Spectral gap of a quantum graph with 13 vertices and 21 wires

The wires are AB, AI, CD, CM, DK, EI, FL, IJ, KL of length 1; AC, DG, HK of length 2; BE, BJ, BL, DF, EJ, FK, GH, GK, HI of length 3. The Hamiltonian is −d²/dx², with ψ continuous and outgoing slopes that add up to zero at each vertex, so λ₁ = 0. Bound the gap λ₂. Does deleting a wire raise it or lower it?

Bounds are rounded outwards (lower ones down, upper ones up). Percentages and ratios come from the printed bounds.

Cutting CM disconnects the graph, so rearrangement compares it only with an interval of the same length 42 (Nicaise): λ₂ ≥ π²/1764 ≥ 0.00559.

From above, take ψ linear on each wire, with A = 7, B = 8, C = −3, D = −7, E = 12, F = −8, G = −9, H = −4, I = 9, J = 12, K = −8, L = −6, M = −3.

wire | ℓ | ∫ψ′² | ∫ψ | ∫ψ²
AB | 1 | 1 | 15/2 | 169/3
AC | 2 | 50 | 4 | 74/3
AI | 1 | 4 | 8 | 193/3
BE | 3 | 16/3 | 30 | 304
BJ | 3 | 16/3 | 30 | 304
BL | 3 | 196/3 | 3 | 52
CD | 1 | 16 | −5 | 79/3
CM | 1 | 0 | −3 | 9
DF | 3 | 1/3 | −45/2 | 169
DG | 2 | 2 | −16 | 386/3
DK | 1 | 1 | −15/2 | 169/3
EI | 1 | 9 | 21/2 | 111
EJ | 3 | 0 | 36 | 432
FK | 3 | 0 | −24 | 192
FL | 1 | 4 | −7 | 148/3
GH | 3 | 25/3 | −39/2 | 133
GK | 3 | 1/3 | −51/2 | 217
HI | 3 | 169/3 | 15/2 | 61
HK | 2 | 8 | −12 | 224/3
IJ | 1 | 9 | 21/2 | 111
KL | 1 | 4 | −7 | 148/3
all | 42 | 748/3 | −2 | 2625

With its mean removed, λ₂ ≤ (748/3)/(2625 − (−2)²/42) = 5236/55123 ≤ 0.09499.

On all such functions, ∫ψ′² − 0.093∫ψ² has the diagonal (2.376, 1.69, 2.376, 2.616, 1.450, 1.450, 0.9187, 0.9187, 3.147, 1.450, 2.857, 2.178, 0.969) and the off-diagonals −1.0155 for ℓ = 1, −0.531 for ℓ = 2 and −0.3798 for ℓ = 3. Of its pivots 2.38, 1.26, 2.22, 2.15, 1.33, 1.38, 0.781, 0.734, 1.28, −0.835, 1.03, 0.172, 0.250, one is negative, so these functions' gap exceeds 0.093. The rest of a general ψ vanishes at the vertices, adds its energy without a cross term, and costs at least π²/9. By Cauchy–Schwarz, 1/λ₂ ≤ 1/0.093 + 9/π², so λ₂ ≥ 0.08572. Dividing the wires into equal elements, the same two arguments give:

length | nodes | lower | upper | width/upper | time
1 | 34 | 0.08940 | 0.09023 | 0.92% | 2 ms
1/2 | 76 | 0.08951 | 0.08973 | 0.25% | 4 ms
1/4 | 160 | 0.089544 | 0.089596 | 0.058% | 20 ms
1/8 | 328 | 0.089551 | 0.089564 | 0.015% | 0.1 s

On a wire of length ℓ, a solution of energy k² is fixed by its end values, which allows an exact count. The number of levels below k² is Σ⌊kℓ/π⌋ plus the number of negative Gaussian pivots of the vertex matrix with diagonal Σ cot kℓ and off-diagonals −1/sin kℓ.

Here every kℓ is below π, so only the pivots count.

k | pivots, A to M | count
0.29925 | 7.95, 4.19, 7.42, 7.19, 4.44, 4.61, 2.60, 2.43, 4.26, −2.92, 3.32, 0.320, 0.0036 | 1
0.29926 | 7.95, 4.19, 7.42, 7.19, 4.44, 4.61, 2.60, 2.43, 4.26, −2.92, 3.32, 0.319, −0.0041 | 2

The count alone gives 0.0895505 ≤ λ₂ ≤ 0.0895566, and its lower bound is 16 times the first one. The elements' best lower bound is sharper, so in all 0.089551 ≤ λ₂ ≤ 0.0895566.

Deleting a wire removes both a connection and some length. The same count is repeated for each wire that lies on a loop.

deleted | trial ψ at its vertices | new λ₂ ≥ | new λ₂ ≤ | change of midpoint
BL | 8, −6 | 0.059433 | 0.059434 | −34%
HI | −4, 9 | 0.058458 | 0.058459 | −35%
AC | 7, −3 | 0.057837 | 0.057838 | −35%
GH | −9, −4 | 0.088627 | 0.088628 | −1.0%
BE | 8, 12 | 0.098624 | 0.098625 | +10%
BJ | 8, 12 | 0.098624 | 0.098625 | +10%
CD | −3, −7 | 0.055089 | 0.055091 | −38%
HK | −4, −8 | 0.085075 | 0.085076 | −5.0%
EI | 12, 9 | 0.086078 | 0.086079 | −3.9%
IJ | 9, 12 | 0.086078 | 0.086079 | −3.9%
AI | 7, 9 | 0.083703 | 0.083704 | −6.5%
DG | −7, −9 | 0.092321 | 0.092323 | +3.1%
FL | −8, −6 | 0.085279 | 0.085281 | −4.8%
KL | −8, −6 | 0.086466 | 0.086467 | −3.4%
AB | 7, 8 | 0.089090 | 0.089091 | −0.52%
DF | −7, −8 | 0.095447 | 0.095448 | +6.6%
DK | −7, −8 | 0.090701 | 0.090702 | +1.3%
GK | −9, −8 | 0.097205 | 0.097207 | +8.5%
EJ | 12, 12 | 0.10646 | 0.10647 | +19%
FK | −8, −8 | 0.096044 | 0.096045 | +7.2%

Among these, the largest rise is 19%, for EJ, and the largest fall is 38%, for CD.